Choosing moments to bound the energy of a seven-site cluster with 11 bonds in the Hubbard model

The seven sites have one orbital each, and the 11 bonds are 1–2–3–4–5, 1–4, 2–6, 2–7, 3–5, 3–6, 4–6 and 4–7. The Hamiltonian is H = −t Σ hᵢⱼ + U Σ nᵢ↑nᵢ↓, where hᵢⱼ = Σσ (c†ᵢσ cⱼσ + h.c.) hops along a bond. Here t = 1 and U = 12, so energies are in units of t.

E₀ is the lowest energy of this finite lattice model with seven electrons. Which of 10 families of constraints raise a lower bound on it most?

Bounds are rounded outwards (lower ones down, upper ones up). Unless stated otherwise, gaps and percentages come from the printed numbers.

The one-electron levels are −3.407, −0.853, −0.368, 0, 0.467, 1.508 and 2.653, so seven free electrons leave an open shell, with one in the orbital at 0, at a total of −9.26. With the interaction, the best determinant found gives E₀ ≤ −1.481, and a Lanczos vector of spin 1/2 over 1225 determinants gives E₀ ≤ −1.924. Their difference, 0.443, serves as the correlation energy.

A ground state chosen with total Sᶻ = ½ makes the matrix ⟨A†B⟩ positive semidefinite for A, B in any list of operators, and has ⟨A†(Σnᵢ − 7)⟩ = ⟨A†(Sᶻ − ½)⟩ = 0, so the least ⟨H⟩ under these conditions is a lower bound. The first list has 1, cᵢσ, nᵢ, nᵢ↑nᵢ↓, cᵢ↑cᵢ↓, the spins Sᵢ and their adjoints. Averaging over the symmetry (1↔7) leaves 223 unknown moments, and the bound is −9.073. No state has the optimal moments found. They make site 4 empty, single and double with probabilities p₀ = 0.000, p₁ = 1.000 and p₂ = 0.000, for which Cauchy–Schwarz limits √(⟨h₁₄⟩² + ⟨h₃₄⟩² + ⟨h₄₅⟩² + ⟨h₄₆⟩² + ⟨h₄₇⟩²) to √(8p₁)(√p₀ + √p₂) = 0.00, yet they have √(0.921² + 0.447² + 1.309² + 0.064² + 0.921²) = 1.90.

At site 6 the equations of motion are
  [c₆↑, H] = −c₂↑ − c₃↑ − c₄↑ + 12n₆↓c₆↑,
  [n₆↓c₆↑, H] = 12n₆↓c₆↑ − (n₆↓c₂↑ − S⁻₆c₂↓ + c†₂↓c₆↑c₆↓) − (n₆↓c₃↑ − S⁻₆c₃↓ + c†₃↓c₆↑c₆↓) − (n₆↓c₄↑ − S⁻₆c₄↓ + c†₄↓c₆↑c₆↓).
They suggest some of these 10 candidates, each taken together with adjoints, spin-rotated images and i ↔ j:
- Hubbard operators: nᵢ↓cᵢ↑ on the 7 sites
- bond hops: c†ᵢσ cⱼσ′ on the 11 bonds
- spin-dressed electrons: Sᶻᵢcⱼ↑ + S⁻ᵢcⱼ↓ on the 11 bonds
- pair-dressed holes: c†ⱼ↓cᵢ↑cᵢ↓ on the 11 bonds
- electron triples: cᵢ↑cᵢ↓cⱼ↑ on the 11 bonds
- assisted hops: Σσ (nᵢ,−σ − ½)c†ᵢσ cⱼσ on the 11 bonds
- distant spin dressings: Sᶻᵢcₖ↑ + S⁻ᵢcₖ↓ on the 10 pairs i, k two bonds apart
- distant hops: c†ᵢσ cₖσ′ on the 10 pairs i, k two bonds apart
- two-site density matrices: ρ ⪰ 0 on the 11 bonds
- three-site density matrices: ρ ⪰ 0 on the 22 connected triples

Each round tries every candidate left. The table gives the share of the remaining gap that it closes, and the best is kept. A row ends when its family is kept. We stop after three rounds. Figures for sets whose bounds aren't printed use unrounded values.

candidate | round 1 | round 2 | round 3
Hubbard operators | 86% | 54%
bond hops | 80% | 52% | 41%
spin-dressed electrons | <0.1% | 23% | 75%
pair-dressed holes | 52% | 0.1% | 15%
electron triples | 0% | 20% | 7%
assisted hops | 68% | 53% | 52%
distant spin dressings | <0.1% | 3% | 10%
distant hops | 21% | 8% | 0.1%
two-site density matrices | 55% | 0% | 0%
three-site density matrices | 87%

round | added | moments | largest block | seconds for the kept set | E₀ ≥ | gap/correlation energy
1 | three-site density matrices | 2819 | 17 | 11 | −2.870 | 214%
2 | Hubbard operators | 2819 | 17 | 14 | −2.362 | 99%
3 | spin-dressed electrons | 2995 | 30 | 15 | −2.034 | 25%

The spin-dressed electrons work together with the three-site density matrices: they raise the bound by under 0.001 in round 1, but by 0.216 in round 2. Once the three-site density matrices are in, the gain from Hubbard operators falls from 6.130 to 0.508. Leaving one family out of the final set multiplies its gap by 2.3 (three-site density matrices), 6.7 (Hubbard operators) and 4.0 (spin-dressed electrons).

Here are some uncertified moments of the optima found, beside the symmetry-averaged trial state's.

moment | round 1 | round 2 | round 3 | trial state
⟨n₁⟩ | 1.000 | 1.003 | 1.001 | 1.001
⟨n₂⟩ | 0.998 | 1.001 | 1.000 | 1.000
⟨n₃⟩ | 0.996 | 0.997 | 1.001 | 1.001
⟨n₄⟩ | 1.004 | 1.000 | 1.004 | 1.005
⟨n₅⟩ | 1.003 | 1.001 | 0.997 | 0.997
⟨n₁↑n₁↓⟩ | 0.030 | 0.021 | 0.017 | 0.017
⟨n₂↑n₂↓⟩ | 0.036 | 0.029 | 0.028 | 0.025
⟨n₃↑n₃↓⟩ | 0.033 | 0.024 | 0.026 | 0.023
⟨n₄↑n₄↓⟩ | 0.038 | 0.032 | 0.033 | 0.030
⟨n₅↑n₅↓⟩ | 0.026 | 0.023 | 0.017 | 0.015
⟨h₁₂⟩ | 0.618 | 0.466 | 0.410 | 0.413
⟨h₁₄⟩ | 0.511 | 0.395 | 0.400 | 0.390
⟨h₂₃⟩ | 0.510 | 0.329 | 0.238 | 0.152
⟨h₂₆⟩ | 0.506 | 0.377 | 0.356 | 0.318
⟨h₃₄⟩ | 0.387 | 0.213 | 0.155 | 0.108
⟨S₁·S₂⟩ | −0.447 | −0.421 | −0.378 | −0.422
⟨S₁·S₄⟩ | −0.334 | −0.334 | −0.356 | −0.385
⟨S₂·S₃⟩ | −0.249 | −0.115 | −0.082 | 0.019
⟨S₂·S₆⟩ | −0.290 | −0.228 | −0.287 | −0.272

The mean occupations per one-electron orbital, each rounded on its own, are:

level | round 1 | round 2 | round 3 | trial state
−3.407 | 1.871 | 1.584 | 1.542 | 1.512
−0.853 | 1.195 | 1.327 | 1.254 | 1.235
−0.368 | 1.021 | 1.172 | 1.118 | 1.061
0.000 | 1.003 | 0.976 | 1.000 | 1.000
0.467 | 0.969 | 0.872 | 0.903 | 0.965
1.508 | 0.621 | 0.596 | 0.651 | 0.665
2.653 | 0.320 | 0.473 | 0.532 | 0.562

With the multipliers checked in interval arithmetic, the families kept give −2.034 ≤ E₀ ≤ −1.924. For other values of U, here is the bracket with the first list and Hubbard operators, and the share of it that one more family closes. Families that would need 1800 moments or more in the original model are left out.

U | −8 | −2 | 1 | 2 | 4 | 8 | 16
E₀ ≤ | −28.686 | −13.144 | −7.717 | −6.413 | −4.526 | −2.728 | −1.477
E₀ ≥ | −30.177 | −13.696 | −7.874 | −6.901 | −5.533 | −3.894 | −2.339
bond hops | 3% | 9% | 10% | 6% | 6% | 7% | 6%
spin-dressed electrons | 11% | 14% | 65% | 62% | 60% | 70% | 79%
pair-dressed holes | 22% | 25% | 17% | 8% | 5% | 4% | 3%
electron triples | 0% | 0% | 0% | 0% | 0% | 0% | 0%
assisted hops | 6% | 0% | 0.2% | 0% | 0.4% | 4% | 9%
distant spin dressings | 15% | 30% | 54% | 43% | 32% | 25% | 15%
distant hops | 0.5% | 4% | 1% | 0% | 0% | 0% | 0%
two-site density matrices | 13% | 4% | <0.1% | <0.1% | 1% | 3% | 5%